N-representability conditions along a potential curve: starting from one Si–C π bond and one Si–H σ bond of the molecule C=[SiH]CCl with its Si–H7 bond stretched to 1.70 Å

We compare three geometries.
A. The molecule C₂H₅ClSi (SMILES C=[SiH]CCl, with its heavy atoms numbered from the left), with its Si–H7 bond stretched from 1.45 to 1.70 Å. Bond lengths in Å: C1–Si 1.75.
B. The molecule C₂H₅ClSi, with its Si–H7 bond stretched from 1.45 to 2.40 Å. Bond lengths in Å: C1–Si 1.75.
C. The molecule C₂H₅ClSi, with its Si–H7 bond stretched from 1.45 to 3.55 Å. Bond lengths in Å: C1–Si 1.75.

We keep 4 electrons in 4 atom-centred combinations of RHF/6-31G orbitals, and freeze the other 44. They are 1 = sp(Si→H7), 2 = s(H7), 3 = p(C1), 4 = p(Si).

H = Σ h_pq E_pq + ½ Σ (pq|rs)(E_pq E_rs − δ_qr E_ps), where E_pq = a_p†a_q + b_p†b_q, and a and b annihilate up and down electrons. Our bounds are for this finite model, defined by these rounded integrals, with h_pq = h_qp, (pq|rs) = (qp|rs) = (rs|pq) and all others zero. All energies are in millihartree. H leaves out the nuclear repulsion and the frozen electrons' energy, which change with the geometry, so only the gaps can be compared between geometries. Each integral is given at A/B/C.
h11 = −1277/−1195/−1082, h22 = −1258/−1096/−918, h33 = −1037/−1014/−988, h44 = −1102/−1034/−974, h12 = −249/−104/−37, h13 = 0/0/−1, h14 = 2/3/5, h23 = −1/0/1, h24 = 2/0/−1, h34 = −86/−89/−92
(11|11) = 494/454/410, (11|22) = 363/280/192, (11|33) = 229/222/223, (11|44) = 371/353/340, (22|22) = 749/635/555, (22|33) = 165/142/118, (22|44) = 256/204/153, (33|33) = 580/581/582, (33|44) = 254/254/254, (44|44) = 378/380/381
(12|12) = 9/7/6, (13|13) = 2/2/3, (14|14) = 50/45/45, (23|23) = 0/0/1, (24|24) = 2/1/0, (34|34) = 5/5/5
(11|12) = 12/1/−5, (11|13) = 1/0/0, (11|14) = −1/−1/−1, (11|34) = −10/−9/−9, (22|12) = 0/−3/3, (22|13) = 1/0/0, (22|14) = −1/−1/−1, (22|23) = −1/−1/−1, (22|24) = −1/0/1, (22|34) = −7/−4/−3, (33|12) = −8/−9/−13, (33|13) = 1/1/1, (33|14) = −1/−1/0, (33|23) = −1/−1/−1, (33|34) = −11/−11/−11, (44|12) = −2/−6/−8, (44|14) = 0/−1/−1, (44|34) = −4/−3/−3
(12|34) = 0/0/1, (13|14) = −6/−6/−6, (13|23) = 0/−1/−1, (13|24) = −1/0/0, (14|23) = 0/1/1, (14|24) = 2/1/1

We want one set of conditions that bounds the energy E of the lowest singlet well at all three geometries. Which are needed where? The variational 2-RDM (two-electron reduced density matrix) lower bound, or bootstrap, is a semidefinite program. Its unknowns are the one- and two-body moments (expectation values), and it minimizes ⟨H⟩ under conditions that the true state meets. The moments that it finds, the minimizer, need not be those of any state. They can be taken real, and averaged over spin rotations. We start with the sum rules ⟨N⟩ = 4, ⟨E_pq N⟩ = 4⟨E_pq⟩ and ⟨S²⟩ = 0, and with ⟨O†O⟩ ≥ 0 for every O that removes two electrons (the P condition), adds two (Q) or moves one (G). At each step we try further conditions, going on to larger ones, up to a limit, if none gains much. We shortlist them by their results, and from that list keep the cheapest that lowers the largest gap at least two thirds as much as the best.

For orbital 1, say, α1 = a1†a1, β1 = b1†b1, α1′ = 1 − α1, n1 = E11, m1 = 2 − n1, q1 = n1 − 1, S1 is its spin, and s1 projects on single occupation. Numbers are computed in floating point unless they are called proved. Proved bounds are rounded outwards. Unproved energies and gains can be off by 1 in their last digit, as we round them so that they add up. Working uses the printed numbers, an expectation value given without working uses the unrounded moments, and a 0 may be a small number rounded.

The upper bounds come from trial states. Their main configurations are given as the number of electrons in each orbital, with their weights rounded down.
At A, the lowest singlet eigenvector is at −3578.049, with 1111 45.0%, 0211 14.4%, 2011 12.5%, 1120 11.6%, 1102 5.7%, 0220 3.5%.
At B, the lowest singlet eigenvector is at −3171.775, with 1111 53.9%, 1120 13.8%, 0211 10.1%, 2011 8.3%, 1102 6.5%, 2020 2.5%.
At C, the lowest singlet eigenvector is at −2873.486, with 1111 65.5%, 1120 15.8%, 1102 8.0%, 0211 3.8%, 2011 3.7%, 2020 1.2%.

Step 1. P, Q and G leave gaps of 1.418, 2.180 and 3.060.

We look at A. We show a few of the moments, rounded, in units of 10⁻⁴. We mostly pick ones that differ a lot from the trial state's, or that a test below depends on.
moment | meaning | trial state | minimizer
q2q3 | excess electrons in s(H7) times excess electrons in p(C1) | −44 | −137
S1·S3 | spin correlation of sp(Si→H7) and p(C1) | −277 | −324
S1·S4 | spin correlation of sp(Si→H7) and p(Si) | 256 | 320
S2·S3 | spin correlation of s(H7) and p(C1) | 256 | 317
S2·S4 | spin correlation of s(H7) and p(Si) | −277 | −324
E41² | a pair from sp(Si→H7) to p(Si) | −54 | −125
E31E41 | electrons from sp(Si→H7) to p(C1) and from sp(Si→H7) to p(Si) | 38 | 160
Against the trial state, the minimizer changes the terms of H that move no electrons by −2.02. Among the others, it saves most on moving a pair from sp(Si→H7) to p(Si) (−0.35), then two electrons from sp(Si→H7) to p(C1) and p(Si) (−0.15).

To find the numbered tests, we scan thousands of simple inequalities at the minimizer, and pick a few that it breaks, favouring short ones with a large estimated gain. For contrast, we sometimes add one that it meets.

Erdahl's T1 condition is ⟨O†O + OO†⟩ ≥ 0 for any sum O of products of three annihilators. The three-body terms cancel.
(1) This tests the spins and occupations of sp(Si→H7), s(H7) and p(C1) with the T1 operators u = a1a2b3, v = a3b3a4 and w = a1b2a3, writing (u,v) for ⟨u†v + vu†⟩.
(u,u) = ⟨α1α2β3 + α1′α2′β3′⟩ = ⟨¼ + ¼ q1q2 + ¼ q1q3 + ¼ q2q3 + ⅓ S1·S2 − ⅓ S1·S3 − ⅓ S2·S3⟩ = 2500 + ¼(−3724) + ¼(138) + ¼(−137) + ⅓(−4701) − ⅓(−324) − ⅓(317) ≈ 4.6
(v,v) = ⟨α3β3α4 + α3′β3′α4′⟩ = ⟨½ − ½ s3 + ½ q3q4⟩ = 5000 − ½(7222) + ½(−2780) = −1, which is already impossible
(w,w) = ⟨α1β2α3 + α1′β2′α3′⟩ = ⟨¼ + ¼ q1q2 + ¼ q1q3 + ¼ q2q3 − ⅓ S1·S2 + ⅓ S1·S3 − ⅓ S2·S3⟩ = 2500 + ¼(−3724) + ¼(138) + ¼(−137) − ⅓(−4701) + ⅓(−324) − ⅓(317) ≈ 2923
(u,v) = ⟨−a3†a4†a2a1⟩ = ⟨−⅙ E31E42 + ⅙ E41E32⟩ = −⅙(233) + ⅙(221) = −2
(u,w) = ⟨−a2†b3†b2a3⟩ = ⟨⅔ S2·S3⟩ = ⅔(317) ≈ 211
(v,w) = ⟨−a4†b3†b2a1⟩ = ⟨−⅙ E31E42 − ⅓ E41E32⟩ = −⅙(233) − ⅓(221) = −112.5
For O = 11u − 5v − w, (O,O) = 121(4.6) + 25(−1) + 2923 − 110(−2) − 22(211) + 10(−112.5) ≈ −2092, which is impossible. The trial state gives 893.

We look at B.
moment | meaning | trial state | minimizer
q1q3 | excess electrons in sp(Si→H7) times excess electrons in p(C1) | 76 | 207
S1·S4 | spin correlation of sp(Si→H7) and p(Si) | 497 | 657
S2·S3 | spin correlation of s(H7) and p(C1) | 497 | 639
E41² | a pair from sp(Si→H7) to p(Si) | −38 | −97
E31E41 | electrons from sp(Si→H7) to p(C1) and from sp(Si→H7) to p(Si) | 23 | 356
Against the trial state, the minimizer changes the terms of H that move no electrons by −3.69. Among the others, it saves most on moving two electrons from sp(Si→H7) to p(C1) and p(Si) (−0.40), then a pair from sp(Si→H7) to p(Si) (−0.27).

T2 is like T1, but for products of a creator followed by two annihilators.
(2) This tests the amplitude for moving two electrons from sp(Si→H7) and p(C1) to s(H7) and p(Si) with the T2 operators u = a1†a3a4, v = b1†b3a4 and w = b2†a3b3.
(u,u) = ⟨α1′α3α4 + α1α3′α4′⟩ = ⟨¼ − ¼ q1q3 − ¼ q1q4 + ¼ q3q4 − ⅓ S1·S3 − ⅓ S1·S4 + ⅓ S3·S4⟩ = 19
(v,v) = ⟨β1′β3α4 + β1β3′α4′⟩ = ⟨¼ − ¼ q1q3 − ¼ q1q4 + ¼ q3q4 − ⅓ S1·S3 + ⅓ S1·S4 − ⅓ S3·S4⟩ = 4079
(w,w) = ⟨β2′α3β3 + β2α3′β3′⟩ = ⟨½ − ½ s3 − ½ q2q3⟩ = 1455
(u,v) = ⟨a1†b3†b1a3⟩ = ⟨−⅔ S1·S3⟩ = 449
(u,w) = ⟨a4†b2†b3a1⟩ = ⟨⅙ E21E43 + ⅓ E41E23⟩ = 158
(v,w) = ⟨a4†b2†b1a3⟩ = ⟨⅓ E21E43 + ⅙ E41E23⟩ = 2186
For O = 5u − v + w, (O,O) = 25(19) + 4079 + 1455 − 10(449) + 10(158) − 2(2186) = −1273, which is impossible. The trial state gives 59.

We look at C.
moment | meaning | trial state | minimizer
S1·S3 | spin correlation of sp(Si→H7) and p(C1) | −1057 | −1180
S1·S4 | spin correlation of sp(Si→H7) and p(Si) | 864 | 1117
S2·S3 | spin correlation of s(H7) and p(C1) | 863 | 1050
S3·S4 | spin correlation of p(C1) and p(Si) | −5294 | −5449
E41² | a pair from sp(Si→H7) to p(Si) | −19 | −134
Against the trial state, the minimizer changes the terms of H that move no electrons by −5.29. Among the others, it saves most on moving a pair from sp(Si→H7) to p(Si) (−0.52), then two electrons from sp(Si→H7) to p(C1) and p(Si) (−0.23).

(3) An odd number of electrons in sp(Si→H7), s(H7) and p(C1) leaves a net spin. With Y = q1 + q2 − q3 and T = S1 + S2 + S3, Y + 2Tz is odd, so its square is at least 1, and averaging over rotations gives 3Y² + 4T² ≥ 3.
⟨Y²⟩ = ⟨3 − s1 − s2 − s3 + 2 q1q2 − 2 q1q3 − 2 q2q3⟩ = 30000 − 8882 − 8954 − 7438 + 2(−1057) − 2(122) − 2(−94) = 2556
⟨T²⟩ = ⟨¾ s1 + ¾ s2 + ¾ s3 + 2 S1·S2 + 2 S1·S3 + 2 S2·S3⟩ = ¾(8882) + ¾(8954) + ¾(7438) + 2(−6599) + 2(−1180) + 2(1050) = 5497.5
⟨3Y² + 4T² − 3⟩ = 3(2556) + 4(5497.5) − 30000 = −342, which is impossible. The trial state gives 17.7.

(4) W = 5 S3·S4 − 3 S1·S4 vanishes unless p(Si) has an unpaired electron. If only orbital 3 has one too, W ≥ −15/4, and if only 1 has, W ≥ −¾. If both have, W is ½ in the quartet and −4 or 3 in the doublets. So W ≥ −4 s4.
⟨4 s4 + 5 S3·S4 − 3 S1·S4⟩ = 4(7331) + 5(−5449) − 3(1117) = −1272, which is impossible. The trial state gives 206.

(5) The spin of p(C1) can couple to p(Si) only while that holds one electron, and S3·S4 is −¾ in a singlet and ¼ in a triplet. So S3·S4 ≥ −¾ s4.
⟨¾ s4 + S3·S4⟩ = ¾(7331) + (−5449) ≈ 49, so it holds. The trial state gives 194.

T2′ extends T2 by letting each of its two squares add its own single annihilators, on any of the same orbitals, to O. Three sets in braces give the orbitals for each of O's three factors. Doublet or quartet limits O to that spin. We can ask that a few orbitals have a positive reduced density matrix, with only the electron numbers and spins that the other orbitals can complete. Its higher moments are new unknowns, shared with any other condition on those orbitals.
A condition's cost is its number of Lagrange multipliers: one for an equation or inequality, and r(r + 1)/2 for each spin block with r rows, which makes 424 for P, Q and G. Its gain is the rise in the bound when we add it and solve again.
To search for good orbitals for a type of condition, we estimate the gains of many choices at one geometry, solve with up to three of the most promising, and list the best at that geometry. Other candidates may just take the orbitals of a numbered test. In all we solve with 18 conditions, and list 12.
condition | cost | gain at A | gain at B | gain at C | largest gap
(4) alone | 1 | 0.000 | 0.007 | 1.486 | 2.173
(1) with any coefficients | 6 | 0.642 | 0.596 | 0.500 | 2.560
quartet T2 on {3}†{1,3}{2,3} | 6 | 0.024 | 0.079 | 0.248 | 2.812
(3) for every choice of orbitals | 12 | 0.022 | 0.079 | 0.243 | 2.817
density matrix of {3,4} | 15 | 0.031 | 0.085 | 0.273 | 2.787
T1 on {3}{1,3}{2,4} | 24 | 0.803 | 1.298 | 2.026 | 1.034
T2 on {1,2}†{3}{3,4} | 24 | 0.972 | 1.564 | 1.866 | 1.194
(2) for every choice of orbitals | 24 | 0.455 | 0.815 | 0.435 | 2.625
(4) for every choice of orbitals | 24 | 0.000 | 0.007 | 1.486 | 2.173
T1 on {3}{3,4}{1,2,4} | 39 | 1.018 | 1.585 | 2.286 | 0.774
T1 on {4}{3,4}{1,2,3} | 39 | 1.026 | 1.606 | 2.271 | 0.789
T2′ on {1}†{4}{3,4} | 46 | 0.294 | 0.711 | 1.181 | 1.879
We keep T1 on {3}{1,3}{2,4}, and the gaps become 0.615, 0.882 and 1.034.

Step 2. The largest gap is at C.
moment | meaning | trial state | minimizer
q1 | excess electrons in sp(Si→H7) | 10 | 69
q1q4 | excess electrons in sp(Si→H7) times excess electrons in p(Si) | −58 | −170
S1·S4 | spin correlation of sp(Si→H7) and p(Si) | 864 | 903
E21 | an electron from sp(Si→H7) to s(H7) | 6081 | 6095
E41E23 | electrons from sp(Si→H7) to p(Si) and from p(C1) to s(H7) | −2357 | −2752

(6) This tests the amplitude for moving two electrons from sp(Si→H7) and p(C1) to s(H7) and p(Si) with the T2 operators u = b3†a2b2, v = a4†a1a2 and w = b4†b1a2.
(u,u) = ⟨α2β2β3′ + α2′β2′β3⟩ = ⟨½ − ½ s2 − ½ q2q3⟩ = 618
(v,v) = ⟨α1α2α4′ + α1′α2′α4⟩ = ⟨¼ + ¼ q1q2 − ¼ q1q4 − ¼ q2q4 + ⅓ S1·S2 − ⅓ S1·S4 − ⅓ S2·S4⟩ = 139
(w,w) = ⟨β1α2β4′ + β1′α2′β4⟩ = ⟨¼ + ¼ q1q2 − ¼ q1q4 − ¼ q2q4 − ⅓ S1·S2 − ⅓ S1·S4 + ⅓ S2·S4⟩ = 3729
(u,v) = ⟨−a4†b2†b3a1⟩ = ⟨−⅙ E21E43 − ⅓ E41E23⟩ = −125
(u,w) = ⟨b2†b4†b3b1⟩ = ⟨⅙ E21E43 − ⅙ E41E23⟩ = 1501
(v,w) = ⟨a1†b4†b1a4⟩ = ⟨−⅔ S1·S4⟩ = −602
For O = 2u − 2v − w, (O,O) = 4(618) + 4(139) + 3729 − 8(−125) − 4(1501) + 4(−602) = −655, which is impossible. The trial state gives 95.

(7) X = q1 + q2, the electrons in sp(Si→H7) and s(H7) less 2, takes integer values, so X² ≥ X.
⟨X⟩ = ⟨q1 + q2⟩ = 69 + (−4) = 65
⟨X²⟩ = ⟨2 − s1 − s2 + 2 q1q2⟩ = 20000 − 8908 − 8921 + 2(−1076) = 19
⟨½X(X − 1)⟩ = ½(19) − ½(65) = −23, which is impossible. The trial state gives 2.

We solve with 12 conditions, and list 5.
condition | cost | gain at A | gain at B | gain at C | largest gap
(6) with any coefficients | 6 | 0.179 | 0.293 | 0.077 | 0.957
density matrix of {1,2} | 15 | 0.038 | 0.144 | 0.141 | 0.893
T2 on {3,4}†{2}{1,2} | 24 | 0.285 | 0.424 | 0.264 | 0.770
T1 on {1,2}{3,4}{3,4} | 39 | 0.416 | 0.621 | 0.599 | 0.435
T2 on {1,2}†{3,4}{3,4} | 39 | 0.276 | 0.512 | 0.493 | 0.541
We keep T1 on {1,2}{3,4}{3,4}, and the gaps become 0.199, 0.261 and 0.435.

Step 3. The largest gap is at C.
moment | meaning | trial state | minimizer
s3 | p(C1) singly occupied | 7318 | 7331
S1·S4 | spin correlation of sp(Si→H7) and p(Si) | 864 | 890
S2·S4 | spin correlation of s(H7) and p(Si) | −1057 | −1085
E21 | an electron from sp(Si→H7) to s(H7) | 6081 | 6085
E43n4 | an electron from p(C1) to p(Si), times electrons in p(Si) | 3566 | 3549

(8) This tests the amplitude for moving two electrons from sp(Si→H7) and p(C1) to p(Si) with the T1 operators u = a3b3a4, v = a3a4b4 and w = a1a3b3.
(u,u) = ⟨α3β3α4 + α3′β3′α4′⟩ = ⟨½ − ½ s3 + ½ q3q4⟩ = 5000 − ½(7331) + ½(−2667) = 1
(v,v) = ⟨α3α4β4 + α3′α4′β4′⟩ = ⟨½ − ½ s4 + ½ q3q4⟩ = 5000 − ½(7330) + ½(−2667) = 1.5
(w,w) = ⟨α1α3β3 + α1′α3′β3′⟩ = ⟨½ − ½ s3 + ½ q1q3⟩ = 5000 − ½(7331) + ½(85) = 1377
(u,v) = ⟨b4†b3 − b4†b3α3 − b4†b3α4⟩ = ⟨−½ E43n4 + ½ E43m3⟩ = −½(3549) + ½(3551) = 1
(u,w) = ⟨−a4†a1 + a4†a1α3 + a4†a1β3⟩ = ⟨½ E41q3⟩ = ½(−84) = −42
(v,w) = ⟨−a4†b4†b3a1⟩ = ⟨−½ E41E43⟩ = −½(−95) = 47.5
For O = 20u − 19v + w, (O,O) = 400(1) + 361(1.5) + 1377 − 760(1) + 40(−42) − 38(47.5) = −1926.5, which is impossible. The trial state gives 834. Mixing in 1926.5/2760.5 ≈ 70% of the trial state would repair it, so alone it can close at most that much of the gap.

Braces limit O to some orbitals.
We solve with 21 conditions, and list 10.
condition | cost | gain at A | gain at B | gain at C | largest gap
(8) alone | 1 | 0.000 | 0.000 | 0.011 | 0.424
quartet T2 on {1,2,3,4}†{1}{2} | 10 | 0.000 | 0.003 | 0.001 | 0.434
density matrix of {1,2} | 15 | 0.003 | 0.003 | 0.000 | 0.435
(8) for every choice of orbitals | 24 | 0.000 | 0.000 | 0.011 | 0.424
T1 on {1,3,4} | 37 | 0.049 | 0.038 | 0.015 | 0.420
T2 on {3,4}†{1,2}{1,2} | 39 | 0.004 | 0.012 | 0.038 | 0.397
quartet T2 on {2,3,4}†{1,4}{2,4} | 45 | 0.083 | 0.055 | 0.029 | 0.406
T2 on {2,4}†{3}{1,4} | 46 | 0.002 | 0.021 | 0.004 | 0.431
quartet T2 on {1,2,3,4}†{1,4}{2,4} | 78 | 0.091 | 0.065 | 0.055 | 0.380
density matrix of {1,2,4} | 78 | 0.184 | 0.218 | 0.261 | 0.174
We keep the density matrix of {1,2,4}, and the gaps become 0.015, 0.043 and 0.174.

The non-parallelity error, the largest gap less the smallest, has gone from 1.642 to 0.159. For comparison, P, Q and G would leave 0.033, 0.138 and 0.272 with all of T1 at a cost of 220, or 0.000, 0.008 and 0.006 with all of T2′ at a cost of 2928.

For the conditions that we kept, the Lagrange multipliers write H as a constant plus terms with nonnegative expectation values (a sum-of-squares certificate, too long to print). Rounding them and the trial states, checking in exact arithmetic and rounding the result outwards proves −3578.065 ≤ E(A) ≤ −3578.049, −3171.819 ≤ E(B) ≤ −3171.775 and −2873.660 ≤ E(C) ≤ −2873.485.
Evaluating the certificate in the trial state shows where the remaining gap at C is, rounded so as to add up: 0.051 in P, 0.029 in Q, 0.080 in G, 0.001 in T1 on {3}{1,3}{2,4}, 0.004 in T1 on {1,2}{3,4}{3,4} and 0.009 in the density matrix of {1,2,4}.